Rotational levels of ¹¹B³²S⁻ up to J = 80

For the ¹Σ⁺ state of ¹¹B³²S⁻, let ρ = r/(1.696 Å) > 0 be the scaled bond length and z = 1 − 1/ρ. At rotational quantum number J, in cm⁻¹,

H_J = 0.7156(−d²/dρ² + J(J + 1)/ρ²) + V, V = 342300z² − 294000z³ − 353000z⁴ − 56000z⁵ + 6300000z⁶.

The constant B = 0.7156 belongs to the reduced mass 8.1894 u. V was fitted to CCSD(T)/def2-TZVPPD energies from 1.46 to 2.06 Å (rms error 4 cm⁻¹ about its unrounded minimum) and made to keep a single well outside that range; the rounded numbers define H_J.

Bound the lowest eigenvalue E(J) for J ≤ 80, and the rotational constant B₀ = 0.7156⟨1/ρ²⟩ of the J = 0 state. All claims are about this model, not about experiment.

Bounds, including the coefficients of linear ones, the range of B₀'s percentage change and any figure marked "at least", are rounded outwards (lower ones down, upper ones up). Gaps and percentages come from the printed numbers.

By Sturm's theorem V ≥ 269560z² for all z < 1. The right side is Kratzer's potential, 269560/ρ² − 539120/ρ + 269560. Its 1/ρ² term joins the centrifugal one, leaving a Coulomb problem at any J. With g = 269560/0.7156 = 376690.889 and n = ½ + √(g + (J + ½)²),

E(J) ≥ 269560·(1 − g/n²).

At J = 0, n = 614.251691 and E ≥ 438.8; at J = 80, n = 619.508190 and E ≥ 4986.4. The curve 269000z², also under V and with its own g = 375908.329, gives a lower bound β on the next level when n is raised by 1.

Trial functions ρ^p exp(−bρ) have rational moments. For J = 0 take p = 691.65 and b = 690, so that (1383.3 − k)⟨zᵏ⁺¹⟩ = (3.3 − 2k)⟨zᵏ⟩ + k⟨zᵏ⁻¹⟩ and ⟨z⟩ = 0.00239, ⟨z²⟩ = 0.000725676, ⟨z³⟩ = 3.09×10⁻⁶, ⟨z⁴⟩ = 1.57×10⁻⁶, ⟨z⁵⟩ = 3.60×10⁻⁹ and ⟨z⁶⟩ = 5.68×10⁻⁹. The kinetic energy is 0.7156·690²/1382.3 = 246.471 and ⟨V⟩ = 248.399 − 0.907 − 0.555 − 0.0002 + 0.036. The sum ε, rounded up below, is an upper bound, and with the variance σ² Temple's lower bound is ε − σ²/(β − ε).

J | Kratzer's bound | p | b | ε | σ² | β | Temple's bound
0 | 438.8 | 691.65 | 690 | 493.45 | 195 | 1311.5 | 493.20
20 | 738.3 | 690.25 | 688 | 792.52 | 197 | 1609.6 | 792.27
40 | 1604.4 | 688 | 684 | 1658.26 | 201 | 2471.5 | 1658.01
60 | 3026.4 | 686.9 | 680 | 3081.91 | 202 | 3886.5 | 3081.64
80 | 4986.4 | 681.94 | 671 | 5048.96 | 209 | 5836.9 | 5048.68

At J = 80 the gap between the bounds, relative to the rotational energy 4556, is 1.4% with Kratzer's curve (300 ms) and 0.0061% with Temple's (60 ms, given β). Mixing in the powers ρ^(p−2) to ρ^(p+2) gives [5048.882055, 5048.882151], or 2.1×10⁻⁶% (5 ms, given β, p and b), and with ρ^(p−4) to ρ^(p+4) the gap is 2.2×10⁻⁸% (7 ms). Those nine functions give 493.375930 ≤ E(0) ≤ 493.375931, 792.449584 ≤ E(20) ≤ 792.449585, 1658.189276 ≤ E(40) ≤ 1658.189277, 3081.829264 ≤ E(60) ≤ 3081.829265 and 5048.882137 ≤ E(80) ≤ 5048.882138.

H_J is linear in λ = J(J + 1), so E is a minimum of linear functions and concave in λ. It lies above the chord from λ = 0 to 6480, and below the line given by the J = 0 trial function, whose ⟨1/ρ²⟩ is 1380²/(1383.3·1382.3). For all 81 values of J at once,

493.375 + 0.70301λ ≤ E(J) ≤ 493.45 + 0.712706λ.

At J = 40 (λ = 1640) this reads 1646.3114 ≤ E ≤ 1662.28784. The chord loses 12 there, against 54 for Kratzer's curve.

B₀ is the slope at λ = 0, so it lies between the slopes of the chords on either side. The operator is just as well defined for the unphysical λ = ±¼. Thirteen functions give E ≥ 493.197753184 at λ = −¼, E ≤ 493.375930715 at 0 and E ≥ 493.554108057 at ¼, so 0.71270936 ≤ B₀ ≤ 0.71271013. Zero-point motion thus changes the rotational constant of ¹¹B³²S⁻ by −0.4040% to −0.4038%. Dunham's first-order estimate, with ω = 2√(0.7156·342300) and a₁ = −294000/342300 − 2, is B + 3B²(1 + a₁)/ω = 0.71271498, too high by at least 4.8×10⁻⁶.

Concavity also makes the rigid rotor E(0) + B₀λ an upper bound. Its certified excess, beside the usual centrifugal estimate (0.7156²/342300)λ², is:

J | excess | estimate
20 | [0.26427, 0.26461] | 0.263896
40 | [4.0300, 4.0313] | 4.02366
60 | [20.0629, 20.0658] | 20.0399
80 | [62.8504, 62.8555] | 62.8180

At J = 80 the estimate is too low by at least 0.032.

Gaps and ratios use the printed bounds unless stated. Intermediate decimals and uncertified values are each rounded from full precision.